Exact dimer ground states of a spin-(1, 1, ½, ½) chain with two dimers per cell

Each cell n ∈ ℤ has spins aₙ, bₙ, cₙ and dₙ of lengths 1, 1, ½ and ½ (ħ = 1), in that order. With Tₙ = aₙ + bₙ and Uₙ = cₙ + dₙ,

H = D + λV, D = Σₙ [0.5 Tₙ² + 0.5 Uₙ²], V = Σₙ [cₙ·Tₙ₊₁ + dₙ·Tₙ₊₁ + 2 dₙ·Tₙ].

Singlets on these dimers have energy 0. Bracket the range −λ₋ ≤ λ ≤ λ₊ in which no state is lower.

Bounds are rounded outwards (lower ones down, upper ones up), but values after ≈ are rounded to the nearest. Percentages come from the printed bounds.

If C is a spin, or a sum of spins, outside a dimer of total spin T, and has length at most ℓ, then −r T²/2 ≤ C·T ≤ ℓ T²/2, with r = 1 for ℓ = ½ and ℓ + 1 otherwise, the triplet being the worst case. H ≥ 0 as long as each dimer's term in D pays for its terms in λV.

For λ > 0, the terms of V, grouped by dimer, obey (cₙ₋₁ + dₙ₋₁ + dₙ)·Tₙ + dₙ·Tₙ ≥ −(5/2 + 1) Tₙ²/2, so λ₊ ≥ 2/7. H is also the sum of the translates of

0.5 T₂² + 0.41 U₁² + 0.09 U₂² + λ[c₁·T₂ + d₁·T₂ + 2 d₂·T₂],

which on c₁…d₂ first turns negative at |λ| = 0.5579 for total spin 0, 0.5578 for 1, 0.9162 for 2 and 2.7879 for 3 (and no sooner for any other), so λ₊ ≥ 0.557.

Any state with ⟨λV⟩ < 0 wins once |λ| > ⟨D⟩/|⟨V⟩|. Trial states that gained little or nothing are left out. As a product state that repeats every cell, couple b₁ with d₁ to total spin ½, pointing down, so that ⟨b₁·d₁⟩ = −1, ⟨bᶻ₁⟩ = −2/3 and ⟨dᶻ₁⟩ = 1/6; likewise a₂ with c₁, pointing up. Per cell this has ⟨D⟩ = 41/18 and ⟨V⟩ = −8/3, so λ₊ ≤ 41/48 ≈ 0.8542. The best state of a finite run, with singlets elsewhere, gives λ₊ ≤ 0.7808 on a₁…d₁ (total spin 1), 0.6973 on c₁…d₂ (0) and 0.6576 on a₁…d₂ (1). Matrix-product states of bond dimension χ give λ₊ ≤ 1.8148/2.7879 ≤ 0.651 (χ = 4), 1.7285/3.0004 ≤ 0.5761 (χ = 8) and 1.6918/2.9413 ≤ 0.5752 (χ = 16). Sharing each term among its copies in a cluster, equally or optimally, gives these lower bounds on λ₊:

best cluster tried of each length | equal shares | optimized | short of 0.5752 by | time
c₁…d₂ | 0.4999 | 0.557 | 3.2% | 0.03 s
b₁…d₂ | 0.4999 | 0.557 | 3.2% | 0.06 s
c₁…b₃ | 0.390 | 0.5725 | 0.47% | 0.2 s
c₁…c₃ | 0.390 | 0.5725 | 0.47% | 0.7 s
c₁…d₃ | 0.546 | 0.5738 | 0.24% | 3 s

So 0.5738 ≤ λ₊ ≤ 0.5752. The lower bound comes from the row c₁…d₃, and the upper from the state with χ = 16, by separate certificates that are not printed.

For λ < 0, the terms of −V, grouped by dimer, obey −(cₙ₋₁ + dₙ₋₁ + dₙ)·Tₙ − dₙ·Tₙ ≥ −(3/2 + 1/2) Tₙ²/2, so λ₋ ≥ 1/2.

As a product state that repeats every cell, point a₁, b₁, c₁, d₁ up. Per cell this has ⟨D⟩ = 4 and ⟨V⟩ = 4, so λ₋ ≤ 1. Clusters give these lower bounds on λ₋:

best cluster tried of each length | equal shares | optimized | short of 1 by | time
c₁…d₂ | 0.833 | 0.9999 | 0.010% | 0.03 s

So 0.9999 ≤ λ₋ ≤ 1. The lower bound comes from the row c₁…d₂, by a separate certificate that is not printed.